Contact forces on a line: energy bounds for AAABBB with masses 3 : 1

Particles on a continuous line, at zero total momentum, have H = Σpᵢ²/2mᵢ − Σgᵢⱼ δ(xᵢ − xⱼ), with ħ = 1, masses m_A = 3 and m_B = 1, and couplings g_AA = 3, g_AB = 4 and g_BB = 2. Like particles are bosons. Bound the bottom E of the spectrum of AAABBB, and test its stability.

Bounds given as decimals are rounded outwards (lower ones down, upper ones up), and decimal values of ε down. Percentages come from the printed numbers.

Pairs. If the kinetic energy is shared out as Σaᵢⱼpᵢⱼ², with pᵢⱼ conjugate to xᵢ − xⱼ, each attractive pair contributes at least −g²/4a. With μ the reduced mass, the naive a = 1/(10μ) drops the pairs' overall motion, and Hall and Post's a = (mᵢ + mⱼ)/(2μΣm) does not. Their optimized version also mixes spectators' momenta into each pᵢⱼ (particles are numbered alphabetically). Percentages are gaps to the best upper bound, relative to its size.
The attractive pairs AA, AB and BB get a = (1/15, 2/15, 1/5) and E ≥ 3 × (−135/4) + 9 × (−30) + 3 × (−5) = −1545/4 (125%), or a = (1/6, 2/9, 1/6) and E ≥ 3 × (−27/2) + 9 × (−18) + 3 × (−6) = −441/2 (28%). With p₁₂ = (p₁ − p₂)/2, p₁₄ = (p₁ − p₄)/2 + (5/24)(p₂ + p₃) + (11/48)(p₅ + p₆) and p₄₅ = (p₄ − p₅)/2, the shares can be a = (0.13988, 0.24196, 0.15206), rounded down, and E ≥ −216.8 (26%).

Orderings. Cut space into the orderings of the particles, and split each contact's g into shares y and y′ for the two orderings that meet there. In one ordering, give the particles numbers u that step up by y from left to right. Completing the squares |∂ᵢΨ + 2mᵢuᵢΨ|², with Σmu shifted to 0, absorbs those shares and leaves the energy ε = −2[Σmu² − (Σmu)²/Σm], so E ≥ min ε. One choice is y = g/2. Another is Barta's, 2mᵢuᵢ = −∂ᵢ ln ψ for ψ = exp(−Σκᵢⱼ|xᵢ − xⱼ|) with κ = μg, and then ε is ψ's local energy. Mirror images are counted together.
Here κ = 9/2 (AA), 3 (AB) and 1 (BB).
ordering | ε for y = g/2 | 2mu from ψ | its ε
AAABBB | −977/8 | −18, −9, 0, 7, 9, 11 | −193
AABABB | −1625/8 | −18, −9, 1, 6, 9, 11 | −175
AABBAB | −1625/8 | −18, −9, 1, 3, 12, 11 | −157
AABBBA | −1625/8 | −18, −9, 1, 3, 5, 18 | −139
ABAABB | −1457/8 | −18, −5, −3, 6, 9, 11 | −175
ABABAB | −274 | −18, −5, −3, 3, 12, 11 | −157
ABABBA | −274 | −18, −5, −3, 3, 5, 18 | −139
ABBAAB | −190 | −18, −5, −3, 3, 12, 11 | −157
BAAABB | −905/8 | −11, −12, −3, 6, 9, 11 | −193
BAABAB | −190 | −11, −12, −3, 3, 12, 11 | −175
Halving is limited by ABABAB, where u = (0, 2, 4, 6, 8, 10) and E ≥ −2[380 − 54²/12] = −274 (59%). Barta's choice is limited by AAABBB, and gives E ≥ −193 (12%).

Best shares. Maximizing min ε, with y + y′ ≥ g at each contact, is a convex problem, whose solution is rounded here. The last column compares its multipliers with the orderings' probabilities in the best one-term trial state, each rounded so that they add up to 1.
ordering | y | ε | probability
AAABBB | 1.5, 1.5, 3.103, 1, 1 | −172.3 | 0.103 / 0.096
AABABB | 1.5, 1.949, 0.897, 2.965, 1 | −172.3 | 0.096 / 0.096
AABBAB | 1.5, 2.056, 1, 1.035, 2.869 | −172.3 | 0.073 / 0.076
AABBBA | 1.5, 2.15, 1, 1, 1.131 | −172.4 | 0.036 / 0.044
ABAABB | 0.829, 2.051, 1.5, 3.054, 1 | −172.3 | 0.111 / 0.112
ABABAB | 0.904, 1.944, 1.881, 0.946, 2.931 | −172.3 | 0.085 / 0.089
ABABBA | 0.977, 1.85, 2, 1, 1.069 | −172.3 | 0.043 / 0.051
ABBAAB | 0.997, 1, 2.119, 1.5, 3.023 | −172.3 | 0.083 / 0.089
BAAABB | 3.171, 1.5, 1.5, 3.146, 1 | −172.3 | 0.208 / 0.194
BAABAB | 3.096, 1.5, 2, 0.854, 3.003 | −172.3 | 0.162 / 0.153
So E ≥ −172.4, and with six decimals in y, E ≥ −172.29 (0.23%, 0.1 s).

Upper bounds. The state exp(−Σ c × gap between neighbours) is continuous if each rate c depends only on the two groups that the gap separates, and an ordering then has weight Π1/c, as does its mirror image.
Barta's ψ has c = 18 (A|AABBB), 11 (B|AAABB), 27 (AA|ABBB), 23 (AB|AABB), 20 (BB|AAAB), 27 (AAA|BBB) and 26 (AAB|ABB), and the weighted mean of its ε gives E ≤ −171.1. Rates (19, 11, 28, 24, 19, 26, 26) give −171.11, and a sum of six such terms gives −171.90 (9.6 s).

Result. The same method bounds the fragments, whose energies are the break-up thresholds. For the whole cluster, −172.29 ≤ E ≤ −171.90. The thresholds obey E(AAABB) ≥ −112.93, E(AABBB) ≥ −84.98, E(AAAB) + E(BB) ≥ −65.79 and E(AABB) + E(AB) ≥ −57.14, and the rest are no lower than the last, so AAABBB is stable by at least 58.